Boundary terms in a cluster bound for the extended Hubbard model on a chain with four-rings and six sites per cell at n = 1/2

Spin-½ electrons move on an infinite one-dimensional lattice with sites A, B, C, D, E and F in each cell. Each cell's bonds, with the far end's cell offset in brackets, are of three types:
  α: A–C, B–D
  β: B–C, C–B(1)
  γ: B–E, C–F, B–E(1), F–C(1)
Coordination numbers are 1 for A and D, 5 for B and C, and 2 for E and F.

  H = Σ_bonds [−t T_ij + V n_i n_j] + Σ_sites U d_i,

with T_ij = Σ_σ (c†_iσ c_jσ + h.c.), n_i = n_i↑ + n_i↓ and d_i = n_i↑ n_i↓. Here t = 1, V = 2 and U = 2. There are n = 1/2 electrons per site, or 3 per cell, and e is the ground-state energy per site.

Take the cluster A0 C0 F0 B1 C1, with sites numbered 1 to 5 in that order. Sites are named by position, so B1 is site B of cell 1. Which equalities between the means of equivalent operators raise its lower bound on e most, starting from equal weights?

Bounds are rounded outwards (lower ones down, upper ones up). Gaps and percentages come from the printed numbers.

Averaging a ground state over the lattice's symmetries keeps its energy and gives equivalent terms equal means. The equivalent sites are A ~ D, B ~ C and E ~ F. So if a cluster operator h has the same total coefficient, for each type of term, as one cell of H − μ Σ n_i, then 6e − 3μ = ⟨h⟩, which is at least the lowest level λ of h over all sectors of particle number and Sᶻ. Each bound has its own best μ, and a cluster's means refer to a mixture of the lowest states of h with the right density. The cluster has the bonds α 12, β 24 45, γ 23 35. Equal weights give
  h = −2(T_12 + T_23 + T_35) − (T_24 + T_45) + 4(d_1 + d_3) + (4/3)(d_2 + d_4 + d_5) + 4(n_1 n_2 + n_2 n_3 + n_3 n_5) + 2(n_2 n_4 + n_4 n_5) − μ[2(n_1 + n_3) + (2/3)(n_2 + n_4 + n_5)],
and e ≥ −0.8090 at μ ≈ 0.66. The largest sector has 100 states. Some of the means that should agree are (uncertified)
  d_2 0.067, d_4 0.010, d_5 0.052;
  T_24 0.562, T_45 0.666;
  T_23 0.842, T_35 0.946;
  n_2 n_3 0.118, n_3 n_5 0.080;
  n_2 0.466, n_4 0.273, n_5 0.462.

Upper bounds come from trial states. Uncorrelated sites, filled at random so as to minimize just the on-site terms, have energy 2/3. A Hartree–Fock state (local spins up to 0.32, a net spin of 0.08 per site) gives e ≤ −0.4082. Matrix-product states of bond dimension 16, 40 and 100 give e ≤ −0.4283, −0.4570 and −0.4659. A gap is the distance from a lower bound to −0.4659, relative to the energy 2/3 + 0.4659 ≈ 1.1326 gained over the uncorrelated sites.

If operators O₁ and O₂ are equivalent in the lattice, a multiple of O₁ − O₂ may be added to h, and the best one forces ⟨O₁⟩ = ⟨O₂⟩. We write S_i for the spin at i, X_ij = Σ_σ (c†_iσ c_jσ + h.c.) n_i,−σ, Y_ij = Σ_σ (c†_iσ c_jσ + h.c.)(n_i,−σ − n_j,−σ)² and S_ij = ½ c†_i σ c_j + h.c. (σ being the Pauli matrices). For the five types of operator whose means disagree most, among simple ones on up to three orbitals, imposing just the most violated relation gives
  n_2 − n_4, with mean 0.193: e ≥ −0.8011;
  T_45 − T_24, with mean 0.104: e ≥ −0.8070;
  T_35 − T_23, with mean 0.104: e ≥ −0.8076;
  X_24 − X_42, with mean 0.098: e ≥ −0.7975;
  n_2 T_35 − n_5 T_23, with mean 0.080: e ≥ −0.8043.
Each step below makes such trials and keeps the best, reoptimizing all coefficients. An arrow is a translation, and ~ another symmetry.
step | O₁ | O₂ | their sites | ⟨O₁⟩, ⟨O₂⟩ before | both after | lower bound | its rise as a share of the starting gap
1 | X_24 | X_42 | C0 B1 ~ B1 C0 | 0.150, 0.052 | 0.105 | −0.7975 | 3.4%
2 | T_45 | T_24 | B1 C1 ~ C0 B1 | 0.776, 0.572 | 0.641 | −0.7896 | 2.3%
3 | n_2 T_35 | n_5 T_23 | C0 F0 C1 ~ C1 C0 F0 | 0.260, 0.158 | 0.233 | −0.7786 | 3.2%
4 | Y_24 | Y_45 | C0 B1 ~ B1 C1 | 0.277, 0.216 | 0.245 | −0.7767 | 0.6%
5 | n_4 T_35 | n_4 T_23 | B1 F0 C1 ~ B1 C0 F0 | 0.199, 0.143 | 0.168 | −0.7741 | 0.8%
6 | S_5·S_23 | S_2·S_35 | C1 C0 F0 ~ C0 F0 C1 | −0.119, −0.147 | −0.141 | −0.7718 | 0.7%
7 | n_5 | n_4 | C1 ~ B1 | 0.456, 0.337 | 0.410 | −0.7693 | 0.7%
8 | S_3·S_24 | S_3·S_45 | F0 C0 B1 ~ F0 B1 C1 | −0.149, −0.163 | −0.159 | −0.7684 | 0.3%
9 | d_2 | d_5 | C0 → C1 | 0.051, 0.038 | 0.046 | −0.7678 | 0.2%

At step 3 the largest mismatch, 0.114 between Y_23 and Y_35, would have gained 0.0025, against 0.0110 for the one kept. Steps 1, 3, 4, 5, 6 and 8 bring in operators that h did not contain. Rounded to three decimals, the final certificate, at μ = 0.633, adds to h
  1.338(X_24 − X_42) + 1.051(T_45 − T_24) + 1.077(n_2 T_35 − n_5 T_23) + 0.704(Y_24 − Y_45) + 0.309(n_4 T_35 − n_4 T_23) + 1.976(S_5·S_23 − S_2·S_35) + 0.283(n_5 − n_4) + 0.878(S_3·S_24 − S_3·S_45) + 0.522(d_2 − d_5).
With 0, 1, 2, … electrons the lowest levels are about 0.00, −4.49, −6.506, −6.505, −5.78, −3.38, −0.21, 10.11, 20.37, 43.01, 68.40. The proved minimum gives e ≥ [−6.5057 + 0.633 × 3]/6 ≥ −0.7678.

Optimizing the weights of H's terms imposes 8 relations and gives −0.7717. Whole families, with P_ij = c†_i↑ c†_i↓ c_j↓ c_j↑ + h.c. and R_kij = c†_k↑ c†_k↓ (c_i↓ c_j↑ + c_j↓ c_i↑) + h.c., add to that:
family | more relations | lower bound | share of that gap closed
+ S_k·S_ij | 5 | −0.7671 | 1.5%
+ X_ij | 6 | −0.7672 | 1.5%
+ n_i d_j | 6 | −0.7691 | 0.9%
+ Y_ij | 2 | −0.7693 | 0.8%
+ R_kij | 5 | −0.7696 | 0.7%
+ d_k T_ij | 5 | −0.7702 | 0.5%
+ S_i·S_j | 2 | −0.7704 | 0.4%
+ P_ij | 2 | −0.7708 | 0.3%
+ n_k T_ij | 5 | −0.7712 | 0.2%
+ the families on up to two orbitals together | 20 | −0.7654 | 2.1%
+ the families on up to three orbitals together | 51 | −0.7638 | 2.6%
The first eight families' largest mismatches at the optimized weights are S_5·S_24 −0.094 against S_2·S_45 −0.114; X_25 0.182 against X_52 0.138; n_2 d_5 0.013 against n_5 d_2 0.007; Y_24 0.279 against Y_45 0.251; R_235 0.127 against R_523 0.097; d_5 T_23 0.009 against d_2 T_35 0.003; S_4·S_5 −0.042 against S_2·S_4 −0.049; P_23 0.080 against P_35 0.066.
The families n_k S_i·S_j, d_k S_i·S_j, n_k n_i n_j and d_i d_j, with 13 relations in all, gain next to nothing alone and have no row. The last row took 1 s from a warm start, and the nine chosen relations reach 91% of its gain over their starting point.

The gap 0.2979 of the best bound splits among the terms of H by the difference of their uncertified means:
term | coefficient per site | mean in the bound | in the best trial state | part of the gap
d_i on E and F | 2/3 | 0.04620 | 0.01829 | −0.0186
T_ij on α bonds | −1/3 | 0.77843 | 0.80808 | −0.0099
T_ij on β bonds | −1/3 | 0.74286 | 0.27438 | 0.1562
n_i n_j on β bonds | 2/3 | 0.07280 | 0.08354 | 0.0072
T_ij on γ bonds | −2/3 | 0.86028 | 0.59147 | 0.1792
n_i n_j on γ bonds | 4/3 | 0.09355 | 0.08271 | −0.0145
Three smaller terms, not listed, make up −0.0018. These approximate parts add up to 0.2978.

Result: −0.7638 ≤ e ≤ −0.4659, a gap of 26%. The lower bound comes from adding the families on up to three orbitals together, by a separate certificate that is not shown. The best mean-field energy found, −0.4082, is too high by 0.0577 to 0.3556.